Weighted cluster bounds for the ionic Hubbard model on a chain with four-rings and six sites per cell at n = 1

Spin-½ electrons move on an infinite one-dimensional lattice with sites A, B, C, D, E and F in each cell. Each cell's bonds, with the far end's cell offset in brackets, are of six types:
  α: A–C
  β: A–D, D–A(1)
  γ: B–C
  δ: C–F, F–C(1)
  ζ: D–F
  θ: E–F
Coordination numbers are 3 for A and D, 1 for B and E, and 4 for C and F.

  H = −Σ_bonds t T_ij + Σ_sites [(U/2) q_i² + ε q_i],

with T_ij = Σ_σ (c†_iσ c_jσ + h.c.) and q_i = n_i − 1. Here t = 1 and U = 2; ε = 1 on A, B and F; ε = −1 on C, D and E. There is n = 1 electron per site, and e is the ground-state energy per site. How well do clusters of 2 to 7 sites, and stars, bound e from below?

Bounds are rounded outwards (lower ones down, upper ones up), and levels are rounded down unless marked “about”. Unless stated otherwise, gaps and percentages come from the printed numbers.

Single bonds. Sharing each site's terms equally among its bonds writes H as a sum of two-site operators h.
  α, 1 per cell (1 = A, 2 = C): h = −T_12 + (1/3) q_1² + 0.25 q_2² + (1/3) q_1 − 0.25 q_2. Its lowest level, with two electrons, is −1.7921.
  β, 2 per cell (1 = A, 2 = D): h = −T_12 + (1/3)(q_1² + q_2²) + (1/3) q_1 − (1/3) q_2. Its lowest level, with two electrons, is −1.7724.
  γ, 1 per cell (1 = B, 2 = C): h = −T_12 + q_1² + 0.25 q_2² + q_1 − 0.25 q_2. Its lowest level, with two electrons, is −1.6740.
  δ, 2 per cell (1 = C, 2 = F): h = −T_12 + 0.25(q_1² + q_2²) − 0.25 q_1 + 0.25 q_2. Its lowest level, with two electrons, is −1.8137.
  ζ, 1 per cell (1 = D, 2 = F): h = −T_12 + (1/3) q_1² + 0.25 q_2² − (1/3) q_1 + 0.25 q_2. Its lowest level, with two electrons, is −1.7921.
  θ, 1 per cell (1 = E, 2 = F): h = −T_12 + q_1² + 0.25 q_2² − q_1 + 0.25 q_2. Its lowest level, with two electrons, is −1.6740.
The minima add, so e ≥ [−1.7921 + 2 × (−1.7724) − 1.674 + 2 × (−1.8137) − 1.7921 − 1.674]/6 ≥ −2.3508.

Stars. Give each site its own terms and half of each of its bonds. Its neighbours then enter through a single orbital 2, with hopping ½√(Σt²).
  A: Σt² = 3 × 1², so h = −√0.75 T_12 + q_1² + q_1, with lowest level −1.4606 at N = 2.
  B: Σt² = 1², so h = −0.5 T_12 + q_1² + q_1, with lowest level −0.8020 at N = 2.
  C: Σt² = 4 × 1², so h = −T_12 + q_1² − q_1, with lowest level −1.7093 at N = 2.
  D: Σt² = 3 × 1², so h = −√0.75 T_12 + q_1² − q_1, with lowest level −1.4606 at N = 2.
  E: Σt² = 1², so h = −0.5 T_12 + q_1² − q_1, with lowest level −0.8020 at N = 2.
  F: Σt² = 4 × 1², so h = −T_12 + q_1² + q_1, with lowest level −1.7093 at N = 2.
So e ≥ [−1.4606 − 0.8020 − 1.7093 − 1.4606 − 0.8020 − 1.7093]/6 ≥ −1.3240.

Upper bounds come from trial states. Uncorrelated sites, filled at random so as to minimize just the on-site terms, have energy 0. A Hartree–Fock state with no appreciable local spins and about equal densities on equivalent sites gives e ≤ −1.0971. Matrix-product states of bond dimension 16, 40 and 100 give e ≤ −1.1087, −1.1255 and −1.1293. A gap is the distance from a lower bound to −1.1293, relative to the energy 1.1293 gained over the uncorrelated sites.

Anderson's clusters. Averaging a ground state over the lattice's symmetries keeps its energy and gives equivalent terms equal means. So if a cluster operator h has the same total coefficient, for each type of term, as one cell of H − μ Σ q_i, then 6e = ⟨h⟩, which is at least the lowest level λ of h over all sectors of particle number and Sᶻ. Each bound has its own best μ, and a cluster's means refer to a mixture of the lowest states of h with the right density. Several clusters (I, II, …) may share h, and then their λ add. In equal sharing, each of them counts once for every symmetric copy that it has per cell. The table gives the lower bound on e when each total is shared equally, and when the shares are optimized. Sites are named by position, so B1 is site B of cell 1.
row | sites | shape | bonds | largest sector | equal weights | optimized | gap | seconds
(a) | A0 B0 C0; D0 E0 F0; A0 C0 D0; A0 C0 F0 | path; path; path; path | 1α 1γ; 1ζ 1θ; 1α 1β; 1α 1δ | 9 | −1.9547 | −1.8845 | 67% | 0.2
(b) | A0 B0 C0; D0 E0 F0; B0 C0 F0; A0 D0 A1 | path; path; path; path | 1α 1γ; 1ζ 1θ; 1γ 1δ; 2β | 9 | −1.7990 | −1.7586 | 56% | 0.2
(c) | A0 C0 D0 F0; B0 C0 E0 F0 | 4-ring; path | 1α 1β 1δ 1ζ; 1γ 1δ 1θ | 36 | −1.5107 | −1.4428 | 28% | 0.1
(d) | A0 B0 C0 D0 F0; A0 C0 D0 E0 F0 | 4-ring, one dangling site; 4-ring, one dangling site | 1α 1β 1γ 1δ 1ζ; 1α 1β 1δ 1ζ 1θ | 100 | −1.4671 | −1.4182 | 26% | 0.3
(e) | A0 B0 C0 D0 F0; C0 D0 E0 F0 C1 | 4-ring, one dangling site; star | 1α 1β 1γ 1δ 1ζ; 2δ 1ζ 1θ | 100 | −1.4255 | −1.3573 | 20% | 0.5
(f) | A0 B0 C0 D0 E0 F0 | 4-ring, two dangling sites | 1α 1β 1γ 1δ 1ζ 1θ | 400 | −1.4159 | −1.4159 | 25% | 0.1
(g) | A0 B0 C0 D0 E0 F0 A1 | 4-ring, three dangling sites | 1α 2β 1γ 1δ 1ζ 1θ | 1225 | −1.2885 | −1.2815 | 13% | 1
(h) | A0 B0 C0 D0 E0 F0 C1 | 4-ring, three dangling sites | 1α 1β 1γ 2δ 1ζ 1θ | 1225 | −1.3729 | −1.3490 | 19% | 1

Number the sites as listed, from 1. Row (c) has bonds α 12, β 13, δ 24, ζ 34 in I and γ 12, δ 24, θ 34 in II. Its optimized weights, at μ = 0, round to
  h on I = −T_12 − 2 T_13 − 0.46 T_24 − T_34 + q_1² + 0.05 q_2² + q_3² + 0.05 q_4² + q_1 + 0.08 q_2 − q_3 − 0.08 q_4.
  h on II = −T_12 − 1.54 T_24 − T_34 + q_1² + 0.95 q_2² + q_3² + 0.95 q_4² + q_1 − 1.08 q_2 − q_3 + 1.08 q_4.
With 0, 1, 2, … electrons the lowest levels are about 2.10, −1.46, −4.22, −4.349, −4.355, −4.349, −4.22, −1.46, 2.10 on I; 3.90, 0.65, −2.07, −3.68, −4.303, −3.68, −2.07, 0.65, 3.90 on II. The proved minima give e ≥ [−4.3547 − 4.3026]/6 ≥ −1.4429. A separate certificate, not shown, has less rounded coefficients, and its own minima over all particle numbers give −1.4428.

Row (e) has bonds α 13, β 14, γ 23, δ 35, ζ 45 in I and δ 14 45, ζ 24, θ 34 in II. Its optimized weights, at μ = −0.22, round to
  h on I = −T_13 − 2 T_14 − T_23 − 0.7 T_35 − 0.68 T_45 + q_1² + q_2² + q_3² + q_4² − 0.02 q_5² + 1.22 q_1 + 1.22 q_2 − 0.78 q_3 − 0.78 q_4 − 0.15 q_5.
  h on II = −1.3(T_14 + T_45)/2 − 0.32 T_24 − T_34 + q_3² + 1.02 q_4² − 0.78 q_3 + 1.37 q_4.
The levels are about 3.25, −0.22, −3.23, −4.80, −5.769, −5.764, −5.764, −4.50, −2.20, 0.92, 4.71 on I; 1.43, −0.81, −2.13, −2.376, −2.378, −2.378, −2.378, −2.378, −2.378, −0.44, 2.61 on II. The proved minima give e ≥ [−5.7688 − 2.3776]/6 ≥ −1.3578. A separate certificate with less rounded coefficients gives −1.3573.

Row (g) has bonds α 13, β 14 47, γ 23, δ 36, ζ 46, θ 56. In its certificate, at μ = 0.29, h is the sum over rows of the coefficient times the average of the operators.
operators | equal share | mean at equal shares (uncertified) | optimized coefficient, rounded
T_ij on β bonds, total −2:
  T_14 | 1/2 | 0.98 | −1.18
  T_47 | 1/2 | 1.42 | −0.82
q_i² on A, total 1:
  q_1² | 1/2 | 0.53 | 0.82
  q_7² | 1/2 | 0.51 | 0.18
q_i on A, total 0.71:
  q_1 | 1/2 | −0.43 | 0.58
  q_7 | 1/2 | −0.42 | 0.13
The terms that leave no choice add −T_13 − T_23 − 2 T_36 − T_46 − T_56 + q_2² + q_3² + q_4² + q_5² + q_6² + 0.71 q_2 − 1.29 q_3 − 1.29 q_4 − 1.29 q_5 + 0.71 q_6.
The levels are about 7.74, 3.34, −0.63, −3.08, −5.18, −6.76, −7.687, −7.690, −7.47, −6.96, −5.97, −4.60, −2.82, 0.49, 4.26. The proved minimum gives e ≥ −7.6901/6 ≥ −1.2817. A separate certificate with less rounded coefficients gives −1.2815. Equal weights let ⟨T_47⟩ exceed ⟨T_14⟩ by 0.44, and the optimum brings both to about 1.21.

Reweighting (g) gains 0.0070, or 4.4% of its gap at equal weights. By the unrounded bounds of separate runs, reweighting only T_ij gives 84% of that gain, only q_i² gives 1% and only q_i gives under 1%. Reweighting all but T_ij gives 2%, all but q_i² gives 84% and all but q_i gives 87%.

The gap 0.1522 of (g) splits among the terms of H by the difference of their uncertified means:
term | coefficient per site | mean in the bound | in the best trial state | part of the gap
T_ij on β bonds | −1/3 | 1.209 | 1.012 | 0.066
T_ij on γ bonds | −1/6 | 1.163 | 1.424 | −0.044
T_ij on δ bonds | −1/3 | 1.211 | 0.613 | 0.199
T_ij on ζ bonds | −1/6 | 0.443 | 0.646 | −0.034
T_ij on θ bonds | −1/6 | 1.302 | 1.424 | −0.020
q_i² on A | 1/6 | 0.512 | 0.533 | 0.004
q_i² on B | 1/6 | 0.504 | 0.566 | 0.010
q_i² on D | 1/6 | 0.493 | 0.533 | 0.007
q_i on B | 1/6 | −0.454 | −0.519 | −0.011
q_i on C | −1/6 | 0.304 | 0.332 | −0.005
q_i on D | −1/6 | 0.348 | 0.424 | −0.013
q_i on F | 1/6 | −0.309 | −0.332 | −0.004
Six smaller terms, not listed, make up −0.003.

Result: −1.2815 ≤ e ≤ −1.1293, a gap of 13%. The lower bound comes from the separate certificate for row (g). The best mean-field energy found, −1.0971, is too high by 0.0322 to 0.1844.